A two-dimensional exciton near a dielectric interface

At the distance d = 3 begins a medium with 1/9 times the permittivity, so v = 1/r + 0.8/√(r² + 36). In excitonic units the relative motion in the continuum plane has H = −½∇² + V, with V = −v. Enclose E, the lowest level with angular momentum m = 1.

Bounds are rounded outwards (lower ones down, upper ones up), and coefficients so as to lower each tangent and raise the parabola. Gaps and percentages come from the printed numbers.

On radial functions, with measure r dr, H = −½(d²/dr² + (1/r)d/dr) + 0.5/r² + V. Near 0, v ≈ 1/r + 2/15, and far out v ≈ 1.8/r − 14.4/r³. Since V ≥ −1.8/r, the Coulomb level with no nodes, n = 3/2, gives E ≥ −1.8²/(2·1.5²) = −18/25. V is convex in 1/r, so it lies above its tangent at r = 2.2, −0.1104 − 1.033/r. Hence E ≥ −0.1104 − 1.033²/(2·1.5²) ≥ −0.3476. V is concave in r², so it lies below the parabola −0.5345 + 0.01102r² that touches at r = 3.7. Its frequency is ω = √0.02204, so E ≤ −0.5345 + 2ω ≤ −0.2375.

The positive function ψ = r (r + 13)^(2.08) exp(−(62/75)r) has
  Hψ/ψ = V − 1922/5625 + 1/r + (3674/1875)/(r + 13) − 1.1232/(r + 13)².
Interval arithmetic shows that this exceeds −0.345 everywhere, so by Barta's theorem E does too.
Some values, each from the unrounded v:
r | r·v | V | tangent | parabola | Hψ/ψ
0.09 | 1.01 | −11.2 | −11.6 | −0.534 | −0.332
0.3 | 1.04 | −3.47 | −3.55 | −0.534 | −0.334
0.7 | 1.09 | −1.56 | −1.59 | −0.529 | −0.337
1 | 1.13 | −1.13 | −1.14 | −0.523 | −0.339
2 | 1.25 | −0.626 | −0.627 | −0.490 | −0.343
3 | 1.36 | −0.453 | −0.455 | −0.435 | −0.343
4 | 1.44 | −0.361 | −0.369 | −0.358 | −0.341
7 | 1.61 | −0.230 | −0.258 | 0.00548 | −0.333
10 | 1.69 | −0.169 | −0.214 | 0.568 | −0.327

Temple's E ≥ ⟨H⟩ − variance/(ρ − ⟨H⟩) needs a floor ρ under all but one level of m = 1. The tangent at r = 5.2, with n = 5/2, gives −0.0576 − 1.225²/(2·2.5²) ≥ −0.1777. That is used as ρ. The trial φ = r (1 + (31/300)r)exp(−0.77r) has Hφ = r (−3013/15000 − (183799/6000000)r)exp(−0.77r) + (V + 1/r)φ, so ⟨H⟩ ≈ 0.2377 − 0.5789 = −0.3412, the first term being kinetic, with variance 1.26e-5. Subtracting 1.26e-5/0.164 gives E ≥ −0.3413.

Lehmann's and Ritz's bounds from r (1 + (α − 2/3)r)exp(−αr), with a geometric sequence of α chosen afresh in each row. The moments (uncertified) are Ritz's, and the variance is that of the mixture with the highest Temple bound. Gaps are relative to the binding at the best upper bound.
functions | first α | ratio | ⟨r⟩ | ⟨v⟩ | variance | lower | upper | gap/binding | seconds, given the α
1 | 0.77 | – | 2.88 | 0.579 | 1.3e-5 | −0.341269 | −0.341192 | 2.3e-4 | 0.007
2 | 0.46 | 1.2 | 2.83 | 0.585 | 4.4e-6 | −0.341263 | −0.341238 | 7.3e-5 | 0.01
3 | 0.63 | 1.2 | 2.84 | 0.584 | 1.7e-7 | −0.34125339 | −0.34125297 | 1.2e-6 | 0.2
5 | 0.6 | 1.2 | 2.84 | 0.584 | 2.8e-11 | −0.34125312634 | −0.34125312616 | 5.3e-10 | 0.02

So −0.34125312634 ≤ E ≤ −0.34125312616. Half of the variance comes from r < 5.8 with one function, and from r < 6.7 with 5. Relative to the binding energy, the earlier lower bounds fall short of the best upper one by 111% (Coulomb), 1.9% (tangent) and 1.1% (Barta).

Some low levels:
m, level | tangent | parabola | lower | upper
0, 1 | −2.138 | −0.631 | −2.13266 | −2.13265
1, 1 | −0.3476 | −0.2375 | −0.34126 | −0.34125
0, 2 | −0.3476 | −0.1379 | −0.33757 | −0.33756
2, 1 | −0.1777 | −0.1379 | −0.17134 | −0.17133
1, 2 | −0.1777 | −0.0886 | −0.16211 | −0.16210
0, 3 | −0.1777 | −0.0605 | −0.15905 | −0.15904
So 2p lies at least 0.00368 below 2s, with which 1/r makes it degenerate. The first two s levels' upper bounds give binding energies in the ratio 6.3, against 9 for 1/r.